Weighted cluster bounds for the attractive Hubbard model on the zigzag ladder at n = 1

Spin-½ electrons move on an infinite one-dimensional lattice. The bonds are of two types:
  α (first neighbours): j–(j+1), with t = 1
  β (second neighbours): j–(j+2), with t = −1
Each site has four bonds.

  H = −Σ_bonds t T_ij + Σ_sites U d_i,

with T_ij = Σ_σ (c†_iσ c_jσ + h.c.), n_i = n_i↑ + n_i↓ and d_i = n_i↑ n_i↓. Here U = −6. There is n = 1 electron per site, and e is the ground-state energy per site. How well do clusters of 2 to 8 sites, and stars, bound e from below?

Bounds are rounded outwards (lower ones down, upper ones up), and levels are rounded down unless marked “about”. Unless stated otherwise, gaps and percentages come from the printed numbers.

Single bonds. Sharing each site's terms equally among its bonds writes H − μ Σ n_i, with μ = −1, as a sum of two-site operators h.
  α, 1 per cell: h = −T_12 − 1.5(d_1 + d_2) + 0.25(n_1 + n_2). Its covalent and even ionic singlets form [[0.5, −2], [−2, −1]]. With N = 0 to 4 electrons the lowest levels are 0, −0.75, −0.25 − 0.25√73 ≥ −2.3861, −1.75 and −2.
  β, 1 per cell: h = T_12 − 1.5(d_1 + d_2) + 0.25(n_1 + n_2). Its covalent and even ionic singlets form [[0.5, 2], [2, −1]]. The levels are 0, −0.75, −0.25 − 0.25√73 ≥ −2.3861, −1.75 and −2.
A cell has ⟨Σ n_i⟩ = 1, so e ≥ −2.3861 − 2.3861 − 1 = −5.7722.

Stars. Give each site its own terms, with μ = −3, and half of each of its bonds. Its neighbours then enter through a single orbital 2, with hopping ½√(Σt²).
  Σt² = 4 × 1², so h = −T_12 − 6 d_1 + 3 n_1, with lowest levels 0, 1.5 − 0.5√13 ≥ −0.3028, −1, 1.5 − 0.5√13 ≥ −0.3028 and 0 for N = 0 to 4.
So e ≥ −1.0000 − 3 = −4.0000.

Upper bounds come from trial states. Uncorrelated sites, filled at random so as to minimize just the on-site terms, have energy −3. A BCS state (on-site pair amplitudes up to 0.42) gives e ≤ −3.5884. Matrix-product states of bond dimension 16, 40 and 100 give e ≤ −3.6261, −3.6494 and −3.6523. A gap is the distance from a lower bound to −3.6523, relative to the energy −3 + 3.6523 = 0.6523 gained over the uncorrelated sites.

Anderson's clusters. Averaging a ground state over the lattice's symmetries keeps its energy and gives equivalent terms equal means. So if a cluster operator h has the same total coefficient, for each type of term, as one cell of H − μ Σ n_i, then e − μ = ⟨h⟩, which is at least the lowest level λ of h over all sectors of particle number and Sᶻ. Each bound has its own best μ, and a cluster's means refer to a mixture of the lowest states of h with the right density. The table gives the lower bound on e when each total is shared equally, and when the shares are optimized.
row | sites | shape | bonds | largest sector | equal weights | optimized | gap | seconds
(a) | 0 1 2 | triangle | 2α 1β | 9 | −4.4711 | −4.2873 | 97% | <0.1
(b) | 0 1 2 3 | two triangles | 3α 2β | 36 | −4.1808 | −4.1074 | 70% | <0.1
(c) | 0 1 2 3 4 | three triangles | 4α 3β | 100 | −3.9655 | −3.8575 | 31% | 0.1
(d) | 0 1 2 3 4 5 | four triangles | 5α 4β | 400 | −3.8928 | −3.7924 | 21% | 0.3
(e) | 0 1 2 3 4 5 6 | five triangles | 6α 5β | 1225 | −3.8391 | −3.7347 | 13% | 0.9
(f) | 0 1 2 3 4 5 6 7 | six triangles | 7α 6β | 4900 | −3.8307 | −3.7150 | 9.6% | 7
Optimized, (d) with 6 sites beats every equal-weight row.

Number the sites as listed, from 1. Row (a) has bonds α 12 23, β 13. Its optimized weights, at μ = −4.17, round to
  h = −(T_12 + T_23)/2 + T_13 − 6.14(d_1 + d_3)/2 + 0.14 d_2 + 4.02(n_1 + n_3)/2 + 0.15 n_2.
With 0, 1, 2, … electrons the lowest levels are about 0.00, −0.02, −0.116, −0.117, −0.119, 1.50, 2.34. The proved minimum gives e ≥ −0.1190 − 4.17 = −4.2890. A separate certificate, not shown, has less rounded coefficients, and its own minimum over all particle numbers gives −4.2873.

Row (c) has bonds α 12 23 34 45, β 13 24 35. Its optimized weights, at μ = −3.23, round to
  h = −0.27(T_12 + T_45)/2 − 0.73(T_23 + T_34)/2 + 0.74(T_13 + T_35)/2 + 0.26 T_24 − 0.49(d_1 + d_5)/2 − 1.84(d_2 + d_4)/2 − 3.67 d_3 + 0.22(n_1 + n_5)/2 + 1.05(n_2 + n_4)/2 + 1.96 n_3.
The levels are about 0.00, −0.03, −0.39, −0.40, −0.627, −0.52, −0.628, −0.51, −0.57, 0.19, 0.46. The proved minimum gives e ≥ −0.6280 − 3.23 = −3.8580. A separate certificate with less rounded coefficients gives −3.8575.

Row (d) has bonds α 12 23 34 45 56, β 13 24 35 46. Its optimized weights, at μ = −3.29, round to
  h = −0.15(T_12 + T_56)/2 − 0.49(T_23 + T_45)/2 − 0.36 T_34 + 0.41(T_13 + T_46)/2 + 0.59(T_24 + T_35)/2 − 0.24(d_1 + d_6)/2 − 1.13(d_2 + d_5)/2 − 4.63(d_3 + d_4)/2 + 0.16(n_1 + n_6)/2 + 0.6(n_2 + n_5)/2 + 2.53(n_3 + n_4)/2.
The levels are about 0.00, 0.01, −0.27, −0.25, −0.478, −0.45, −0.503, −0.44, −0.497, −0.36, −0.33, 0.35, 0.58. The proved minimum gives e ≥ −0.5026 − 3.29 = −3.7926. A separate certificate with less rounded coefficients gives −3.7924.

Row (e) has bonds α 12 23 34 45 56 67, β 13 24 35 46 57. In its certificate, at μ = −3.37, h is the sum over rows of the coefficient times the average of the operators.
operators | equal share | mean at equal shares (uncertified) | optimized coefficient, rounded
T_ij on α bonds, total −1:
  T_12, T_67 | 1/3 | 0.65 | −0.09
  T_23, T_56 | 1/3 | 0.58 | −0.34
  T_34, T_45 | 1/3 | 0.51 | −0.57
T_ij on β bonds, total 1:
  T_13, T_57 | 2/5 | −0.87 | 0.29
  T_24, T_46 | 2/5 | −0.80 | 0.39
  T_35 | 1/5 | −0.67 | 0.32
d_i, total −6:
  d_1, d_7 | 2/7 | 0.28 | 0.05
  d_2, d_6 | 2/7 | 0.50 | −0.79
  d_3, d_5 | 2/7 | 0.49 | −3.51
  d_4 | 1/7 | 0.33 | −1.75
n_i, total 3.37:
  n_1, n_7 | 2/7 | 0.70 | 0
  n_2, n_6 | 2/7 | 1.17 | 0.47
  n_3, n_5 | 2/7 | 1.19 | 1.92
  n_4 | 1/7 | 0.88 | 0.98
The levels are about 0.00, −0.03, −0.21, −0.23, −0.339, −0.346, −0.363, −0.360, −0.367, −0.325, −0.31, −0.17, −0.08, 0.54, 0.74. The proved minimum gives e ≥ −0.3674 − 3.37 = −3.7374. A separate certificate with less rounded coefficients gives −3.7347. Equal weights let ⟨n_3⟩ exceed ⟨n_1⟩ by 0.49, and the optimum brings both to about 1.00.

Reweighting (e) gains 0.1044, or 56% of its gap at equal weights. By the unrounded bounds of separate runs, reweighting only n_i gives 10% of that gain, only d_i gives 8% and only T_ij gives 4%. Reweighting all but n_i gives 14%, all but d_i gives 19% and all but T_ij gives 24%.

The gap 0.0824 of (e) splits among the terms of H by the difference of their uncertified means:
term | coefficient per site | mean in the bound | in the best trial state | part of the gap
T_ij on α bonds | −1 | 0.51782 | 0.53223 | −0.014
T_ij on β bonds | 1 | −0.76499 | −0.58671 | 0.178
d_i | −6 | 0.40865 | 0.42224 | −0.082

Result: −3.7150 ≤ e ≤ −3.6523, a gap of 9.6%. The lower bound comes from row (f), by a separate certificate that is not shown. The best mean-field energy found, −3.5884, is too high by 0.0639 to 0.1266.